Ising star of four spins with a mode that stretches one bond and shortens another

With Pauli matrices X, Y, Z, and no cut-off on the quanta, whose energy is the unit,
H = h + a†a + gV(a + a†), g = 0.6,
h = 0.25(X₁ + X₂ + X₃ + X₄) + 0.25(Z₁Z₂ + Z₁Z₃ + Z₁Z₄),
V = Z₁Z₂ − Z₁Z₄.
Enclose the lowest energy E.

Bounds are rounded outwards (lower ones down, upper ones up). Gaps come from the printed numbers.

h has the lowest level −1.194. With |A|² = A†A, dropping |a + gV|² leaves h − 0.36V² ≥ −2.168, where
V² = 2 − 2Z₂Z₄.
The bound ignores the commutators
C = [h, V] = −0.5i(Y₁Z₂ + Z₁Y₂ − Y₁Z₄ − Z₁Y₄),
D = [V, C] = −2X₁ − X₂ − X₄ + 2X₁Z₂Z₄,
C†C = 1 + 0.5(X₁X₂ + X₁X₄ − Y₂Y₄ − Z₂Z₄).

Eigenstates have ⟨[H, Va]⟩ = ⟨(C − V)a − gV²⟩ = 0. Adding cg times this and its adjoint turns the square into |a + g(1 − c)V − gcC|², and leaves h − g²[(1 + c²)V² − c(1 − c)D + c²C†C]. Its lowest level, a lower bound on E for any c, is at least −2.047 at c = 0.1, −2.015 at 0.15, −2.001 at 0.2, −2.005 at 0.25 and −2.058 at 0.3 (near the best of eleven values tried, 8 ms in all). For c = 0.2 the operator is
h − 0.3744V² + 0.0576D − 0.0144C†C = −0.7632 + 0.1348X₁ + 0.1924(X₂ + X₄) + 0.25X₃ − 0.0072(X₁X₂ + X₁X₄ − Y₂Y₄) + 0.25(Z₁Z₂ + Z₁Z₃ + Z₁Z₄) + 0.756Z₂Z₄ + 0.1152X₁Z₂Z₄.

The adiabatic bound works with the coordinate q = (a + a†)/2 instead. The zero-point energy of an oscillator of frequency κ gives a†a ≥ (1 − κ²)q² − (1 − κ)/2, and what is left can be minimized at each q. The lowest level of h + 1.2qV is concave in q, so it lies above its chords, and its slope is at most 2.4 in size. At q = 0, ±0.2, …, ±1.4 it is at least −1.194, −1.274, −1.539, −1.931, −2.37, −2.828, −3.294, −3.765. With κ = 0.15 the worst piece is −0.498 − 2.33q + 0.9775q² − 0.425, at q ≈ 1.192, so E ≥ −2.312. A finer and wider grid gives −2.312 at κ = 0.15, and a coherent state at q = 1.15 gives E ≤ −1.854.

Ritz gives −1.499 with 1 quantum, −1.703 with 2, −1.870 with 4 and −1.899494 with 8. From below, E ≥ x if every 16×16 pivot Fₙ = h + n − x − (n + 1)g²VFₙ₊₁⁻¹V is positive, where a completed square shows Fₙ ≥ n/2 for large n. With that and Ritz at 20 quanta, E is in [−1.8995745, −1.8995744] (40 ms). Relative to the shift from h's level (≈ 0.706) the gaps are 38% (square), 14% (commutator) and 58% (adiabatic).

uncertified means | h | V² | D | C†C
lowest level at c = 0 | −0.88 | 3.57 | 4.39 | 1.53
at c = 0.2 | −0.84 | 3.64 | 3.84 | 1.43
Ritz state, with ⟨a†a⟩ ≈ 1.2 | −0.59 | 3.74 | 1.36 | 1.64

As g varies, with the lower bounds on the left:
g | square | commutator (c) | adiabatic (κ) | E | coherent state
0.15 | −1.226 | −1.218 (0.25) | −1.229 (0.93) | [−1.210, −1.209] | −1.193
0.3 | −1.349 | −1.309 (0.25) | −1.367 (0.7) | [−1.270, −1.269] | −1.193
0.45 | −1.642 | −1.541 (0.25) | −1.705 (0.3) | [−1.447, −1.446] | −1.290
0.6 | −2.168 | −2.001 (0.2) | −2.312 (0.15) | [−1.900, −1.899] | −1.854
0.9 | −3.876 | −3.700 (0.1) | −4.102 (0.1) | [−3.622, −3.621] | −3.618
1.2 | −6.363 | −6.171 (0.05) | −6.617 (0.05) | [−6.129, −6.128] | −6.127